Binary alloy on the bcc lattice, with V₁, V₃ and Y

The infinite bcc lattice consists of the integer points (x, y, z) with all three coordinates even or all odd, with metric R² = x² + y² + z². Each site has an occupation n = 0 or 1, and H = Σ V nᵢnⱼ + Σ Y nᵢnⱼnₖnₗ, counting each pair once, with couplings labelled by symmetry class. A solute atom has n = 1, and a host atom n = 0. Y acts on every image of the tetrahedron (0,0,0), (2,0,0), (1,−1,1), (1,1,1) (6 per site).

class | R² | example | pairs per site
1 | 3 | (0,0,0) to (1,1,1) | 4
3 | 8 | (0,0,0) to (2,2,0) | 6

Bound the least energy per site E₀ at each concentration θ from 0 to 1, for (V₁, V₃, Y) = (12, 4, −1), (10, −1, 2), (12, 4, −3) and (−8, 1, 3).

With spatial averages θ = ⟨n⟩, P = ⟨nᵢnⱼ⟩ and U = ⟨nᵢnⱼnₖnₗ⟩, the energy per site is E = 4V₁P₁ + 6V₃P₃ + 6YU. An inequality that holds in every state of a small cluster can be averaged over all the cluster's symmetry images. That makes it a linear constraint on these moments in any configuration, periodic or not. Below, a, b, c, … are the values on a cluster's sites, in order, and brackets give the classes of their pairs. Coexisting domains of two structures attain the chord between their points (θ, E). Kanamori's method proves a chord to be E₀ by writing E minus the chord as a sum of nonnegative terms.

For (12, 4, −1), E = 48P₁ + 24P₃ − 6U. A search of periodic cells suggests these structures, with moments (θ, P₁, P₃, U):
I: the pure host; (0, 0, 0, 0); E = 0
II: solute atoms only where 2x + z ≡ 0 mod 5 (5-site cell, space group I4/m); (1/5, 0, 0, 0); E = 0
III: solute atoms only where z ≡ 0 mod 3 (3-site cell, C11b order); (1/3, 0, 1/9, 0); E = 8/3
IV: solute atoms only where x ≡ 0 mod 2 (2-site cell, B2 order); (1/2, 0, 1/2, 0); E = 12
V: host atoms only where z ≡ 0 mod 3 (3-site cell, C11b order); (2/3, 1/3, 4/9, 1/9); E = 26
VI: host atoms only where 2x + z ≡ 0 mod 5 (5-site cell, space group I4/m); (4/5, 3/5, 3/5, 1/3); E = 206/5
VII: the pure solute; (1, 1, 1, 1); E = 66

On the tetrahedron a (0,0,0), b (2,0,0), c (1,−1,1), d (1,1,1), add these lines, whose means follow the arrows:
  ac + ad + bc + bd → 4P₁
  −4abcd → −4U
Over 2⁴ states the least sum is 0, so L₁ = P₁ − U ≥ 0.
Chord I–II is exact, as E = 6L₁ + 42P₁ + 24P₃ ≥ 0.
On the centred tetrahedron a (0,0,0), b (2,2,0), c (1,1,1), d (2,0,2), e (0,2,2) [ac, bc, cd, ce in class 1; ab, ad, ae, bd, be, de in 3], the integer N = a+b+c+d+e has ⟨N⟩ = 5θ and ⟨N²⟩ = 5θ + 8P₁ + 12P₃, so (N−1)(N−2) ≥ 0 gives L₂ = 1 − 5θ + 4P₁ + 6P₃ ≥ 0.
Chord II–III is exact, as E − (20θ − 4) = 6L₁ + 4L₂ + 26P₁ ≥ 0.
On a (1,1,−1), b (0,0,0), c (2,0,0), d (0,2,0), e (1,−1,1), f (−1,1,1), g (1,1,1), k (0,0,2), add:
  −(b + g) − 2(a + c + d + e + f + k) → −14θ
  ab + ac + ad + be + bf + ce + cg + df + dg + ek + fk + gk → 12P₁
  ae + af + cd + ck + dk + ef → 6P₃
  −(abcg + abdg + bceg + bdfg + begk + bfgk) → −6U
Over 2⁸ states the least sum is −4, so L₃ = 2 − 7θ + 6P₁ + 3P₃ − 3U ≥ 0.
Chord III–IV is exact, as E − (56θ − 16) = 8L₃ + 18U ≥ 0.
On the sites of L₃, add:
  −2(b + g) − 3(a + c + d + e + f + k) → −22θ
  ab + ac + ad + be + bf + ce + cg + df + dg + ek + fk + gk → 12P₁
  ae + af + cd + ck + dk + ef → 6P₃
Over 2⁸ states the least sum is −8, so L₄ = 4 − 11θ + 6P₁ + 3P₃ ≥ 0.
On the sites of L₃, add:
  −5(a + b + c + d + e + f + g + k) → −40θ
  3(ab + be + bf + cg + dg + gk) + ac + ad + ce + df + ek + fk → 24P₁
  2(ae + af + cd + ck + dk + ef) → 12P₃
  −(abcg + abdg + bceg + bdfg + begk + bfgk) → −6U
Over 2⁸ states the least sum is −14, so L₅ = 7 − 20θ + 12P₁ + 6P₃ − 3U ≥ 0.
Chord IV–V is exact, as E − (84θ − 30) = 4L₄ + 2L₅ ≥ 0.
On (0,0,0), (1,1,1) [in class 1], L₆ = ⟨(1−a)(1−b)⟩ = 1 − 2θ + P₁ ≥ 0.
On the sites of L₂, N = a+b+c+d+e has ⟨N⟩ = 5θ and ⟨N²⟩ = 5θ + 8P₁ + 12P₃, so (N−3)(N−4) ≥ 0 gives L₇ = 6 − 15θ + 4P₁ + 6P₃ ≥ 0.
On the sites of L₃, add:
  −4(b + g) − 6(a + c + d + e + f + k) → −44θ
  2(ab + be + bf + bg + cg + dg + gk) + ac + ad + ce + df + ek + fk → 20P₁
  2(ae + af + cd + ck + dk + ef) → 12P₃
  −(abcg + abdg + bceg + bdfg + begk + bfgk) → −6U
Over 2⁸ states the least sum is −18, so L₈ = 9 − 22θ + 10P₁ + 6P₃ − 3U ≥ 0.
Chord V–VI is exact, as E − (114θ − 50) = 20L₆ + 2L₇ + 2L₈ ≥ 0.
On (0,0,0), (2,2,0) [in class 3], L₉ = ⟨(1−a)(1−b)⟩ = 1 − 2θ + P₃ ≥ 0.
Chord VI–VII is exact, as E − (124θ − 58) = 28L₆ + 2L₈ + 12L₉ ≥ 0.

The formation energies E − 66θ are −66/5 (II), −58/3 (III), −21 (IV), −18 (V) and −58/5 (VI). A linear program at fixed θ also bounds E₀, starting from the range that the one-site moment leaves each term alone (Fréchet's inequalities). The table gives its bound at the θ of II, III, IV, V and VI as larger clusters are admitted, and the worst gap there, relative to the 45/8 by which IV beats a random arrangement with the same θ, which has E = 141/8.

θ | 1/5 | 1/3 | 1/2 | 2/3 | 4/5 | gap
each term alone (Fréchet) | −6/5 | −2 | −3 | 20 | 192/5 | 267%
plus L on ≤ 4 sites | 0 | 0 | 0 | 22 | 198/5 | 213%
plus L on ≤ 5 sites | 0 | 8/3 | 6 | 74/3 | 198/5 | 107%
plus L on ≤ 8 sites | 0 | 8/3 | 12 | 26 | 206/5 | 0

For (10, −1, 2), E = 40P₁ − 6P₃ + 12U. The candidates are:
I: θ = 0, E = 0
IV: θ = 1/2, E = −3
VIII: host atoms only where x + y + z ≡ 0 mod 4 (4-site cell, D0₃ order); (3/4, 1/2, 3/4, 0); E = 31/2
VII: θ = 1, E = 46

On the sites of L₉, L₁₀ = ⟨b(1−a)⟩ = θ − P₃ ≥ 0.
Chord I–IV is exact, as E + 6θ = 6L₁₀ + 40P₁ + 12U ≥ 0.
Chord IV–VIII is exact, as E − (74θ − 40) = 40L₆ + 6L₁₀ + 12U ≥ 0.
On the sites of L₁, add:
  2(a + b + c + d) → 8θ
  −3(ac + ad + bc + bd) → −12P₁
  4abcd → 4U
Over 2⁴ states the least sum is 0, so L₁₁ = 2θ − 3P₁ + U ≥ 0.
Chord VIII–VII is exact, as E − (122θ − 76) = 76L₆ + 6L₁₀ + 12L₁₁ ≥ 0.
The formation energies E − 46θ are −26 (IV) and −19 (VIII).

For (12, 4, −3), E = 48P₁ + 24P₃ − 18U. The candidates are:
I: θ = 0, E = 0
II: θ = 1/5, E = 0
III: θ = 1/3, E = 8/3
IV: θ = 1/2, E = 12
IX: host atoms only at (0,0,0), (0,2,0), (0,0,2), (0,2,2), with periods (2,0,0), (1,3,3), (1,3,−3) (9-site cell, space group I4/mmm); (5/9, 2/9, 8/27, 1/9); E = 142/9
V: θ = 2/3, E = 74/3
VII: θ = 1, E = 54

Chord I–II is exact, as E = 18L₁ + 30P₁ + 24P₃ ≥ 0.
Chord II–III is exact, as E − (20θ − 4) = 18L₁ + 4L₂ + 14P₁ ≥ 0.
Chord III–IV is exact, as E − (56θ − 16) = 8L₃ + 6U ≥ 0.
Chord IV–IX is exact, as E − (68θ − 22) = 4L₃ + 2L₅ ≥ 0.
On the sites of L₃, add:
  −2(b + g) − 3(a + c + d + e + f + k) → −22θ
  2bg + ab + ac + ad + be + bf + ce + cg + df + dg + ek + fk + gk → 14P₁
  ae + af + cd + ck + dk + ef → 6P₃
  −(abcg + abdg + bceg + bdfg + begk + bfgk) → −6U
Over 2⁸ states the least sum is −8, so L₁₂ = 4 − 11θ + 7P₁ + 3P₃ − 3U ≥ 0.
On a (1,1,−1), b (0,0,0), c (2,0,0), d (0,2,0), e (2,2,0), f (1,−1,1), g (−1,1,1), k (1,1,1), l (3,1,1), m (1,3,1), o (0,0,2), p (2,0,2), r (0,2,2), s (2,2,2), t (1,1,3), add:
  −4k − 6(b + c + d + e + o + p + r + s) − 10(a + f + g + l + m + t) → −112θ
  2(ab + ac + ad + ae + bf + bg + bk + cf + ck + cl + dg + dk + dm + ek + el + em + fo + fp + go + gr + ko + kp + kr + ks + lp + ls + mr + ms + ot + pt + rt + st) → 64P₁
  2(af + ag + al + am + fg + fl + ft + gm + gt + lm + lt + mt) + be + bp + br + cd + co + cs + do + ds + ep + er + os + pr → 36P₃
  −(abck + abdk + acek + adek + bcfk + bdgk + bfko + bgko + cekl + cfkp + cklp + dekm + dgkr + dkmr + ekls + ekms + fkop + gkor + klps + kmrs + kopt + kort + kpst + krst) → −24U
Over 2¹⁵ states the least sum is −40, so L₁₃ = 10 − 28θ + 16P₁ + 9P₃ − 6U ≥ 0.
Chord IX–V is exact, as E − (80θ − 86/3) = (2/3)L₅ + (8/3)L₁₂ + (4/3)L₁₃ ≥ 0.
Chord V–VII is exact, as E − (88θ − 34) = 2L₈ + 4L₁₂ ≥ 0.
The formation energies E − 54θ are −54/5 (II), −46/3 (III), −15 (IV), −128/9 (IX) and −34/3 (V).

For (−8, 1, 3), E = −32P₁ + 6P₃ + 18U. The candidates are:
I: θ = 0, E = 0
X: host atoms only where x + y + z ≡ 0 mod 3 (3-site cell, space group P-3m1); (2/3, 5/12, 1/2, 0); E = −31/3
VIII: θ = 3/4, E = −23/2
XI: host atoms only at (0,0,0), (2,2,0), (−1,3,1), (0,−2,2), (−2,0,2), (1,1,3), with periods (4,4,0), (4,0,4), (0,4,4) (32-site cell, space group Fd-3m); (13/16, 5/8, 11/16, 1/4); E = −91/8
XII: host atoms only where x − 4y + z ≡ 0 mod 12 (6-site cell, space group C2/m); (5/6, 2/3, 25/36, 1/3); E = −67/6
XIII: host atoms only at (0,0,0), with periods (2,2,2), (2,−2,2), (−2,2,2) (8-site cell, space group Im-3m); (7/8, 3/4, 3/4, 1/2); E = −21/2
VII: θ = 1, E = −8

On the octahedron a (1,1,−1), b (0,0,0), c (2,0,0), d (0,2,0), e (2,2,0), f (1,1,1), add:
  8(a + f) + 2(b + c + d + e) → 24θ
  −6(ab + ac + ad + ae + bf + cf + df + ef) → −48P₁
  4(be + cd) → 8P₃
  5(abcf + abdf + acef + adef) → 20U
Over 2⁶ states the least sum is 0, so L₁₄ = 6θ − 12P₁ + 2P₃ + 5U ≥ 0.
On the sites of L₁₄, add:
  13(a + f) → 26θ
  −7(ab + ac + ad + ae + bf + cf + df + ef) → −56P₁
  6(be + cd) → 12P₃
  bc + bd + ce + de − 4af → 0, in a further class 2, with R² = 4
  6(abcf + abdf + acef + adef) → 24U
Over 2⁶ states the least sum is 0, so L₁₅ = 13θ − 28P₁ + 6P₃ + 12U ≥ 0.
Chord I–X is exact, as E + (31/2)θ = (3/2)L₁₄ + (1/2)L₁₅ + (9/2)U ≥ 0.
On a (1,1,−1), b (0,0,0), c (2,0,0), d (0,2,0), e (1,1,1), add:
  b − (c + d) → −θ
  −(ab + be) → −2P₁
  cd → P₃
  abce + abde → 2U
Over 2⁵ states the least sum is −1, so L₁₆ = 1 − θ − 2P₁ + P₃ + 2U ≥ 0.
Chord X–VIII is exact, as E − (−14θ − 1) = (5/2)L₁₄ + L₁₆ + (7/2)U ≥ 0.
Chord VIII–XI is exact, as E − (2θ − 13) = 13L₆ + 3L₁₁ + 3L₁₄ ≥ 0.
On a (0,0,0), b (2,0,0), c (0,2,0), d (2,2,0), e (1,−1,1), f (−1,1,1), g (1,1,1), k (3,1,1), l (1,3,1), m (0,0,2), o (2,0,2), p (0,2,2), r (2,2,2), add:
  12g − 2(a + b + c + d + m + o + p + r) − 4(e + f + k + l) → −20θ
  −(ae + af + be + bk + cf + cl + dk + dl + em + eo + fm + fp + ko + kr + lp + lr) − 4(ag + bg + cg + dg + gm + go + gp + gr) → −48P₁
  2(ao + ap + bm + br + cm + cr + do + dp + ef + ek + fl + kl) → 24P₃
  2(abeg + acfg + bdgk + cdgl + egmo + fgmp + gkor + glpr) + aegm + afgm + bego + bgko + cfgp + cglp + dgkr + dglr → 24U
Over 2¹³ states the least sum is −24, so L₁₇ = 6 − 5θ − 12P₁ + 6P₃ + 6U ≥ 0.
Chord XI–XII is not proved: E − (10θ − 215/11) = (167/11)L₆ + (105/11)L₁₁ + (9/11)L₁₄ + (8/11)L₁₇ ≥ 0 falls 1/22 short, at moments (9/11, 7/11, 15/22, 3/11) for which no structure was found.
On the sites of L₁₃, add:
  12k − 6(b + c + d + e + o + p + r + s) − 10(a + f + g + l + m + t) → −96θ
  −4(bk + ck + dk + ek + ko + kp + kr + ks) → −32P₁
  2(af + ag + al + am + be + bp + br + cd + co + cs + do + ds + ep + er + fg + fl + ft + gm + gt + lm + lt + mt + os + pr) → 48P₃
  abck + abdk + acek + adek + bcfk + bdgk + bfko + bgko + cekl + cfkp + cklp + dekm + dgkr + dkmr + ekls + ekms + fkop + gkor + klps + kmrs + kopt + kort + kpst + krst → 24U
Over 2¹⁵ states the least sum is −60, so L₁₈ = 15 − 24θ − 8P₁ + 12P₃ + 6U ≥ 0.
Chord XII–XIII is exact, as E − (16θ − 49/2) = 17L₆ + 15L₁₁ + (1/2)L₁₈ ≥ 0.
Chord XIII–VII is exact, as E − (20θ − 28) = 22L₆ + 6L₉ + 18L₁₁ ≥ 0.
The formation energies E + 8θ are −5 (X), −11/2 (VIII), −39/8 (XI), −9/2 (XII) and −7/2 (XIII). At θ = 3/4 the linear program's bound, with Fréchet's inequalities always kept, drops from −23/2 to −369/32 without L₁₄. No other single L matters there.

The searches whose results were kept took 4 s.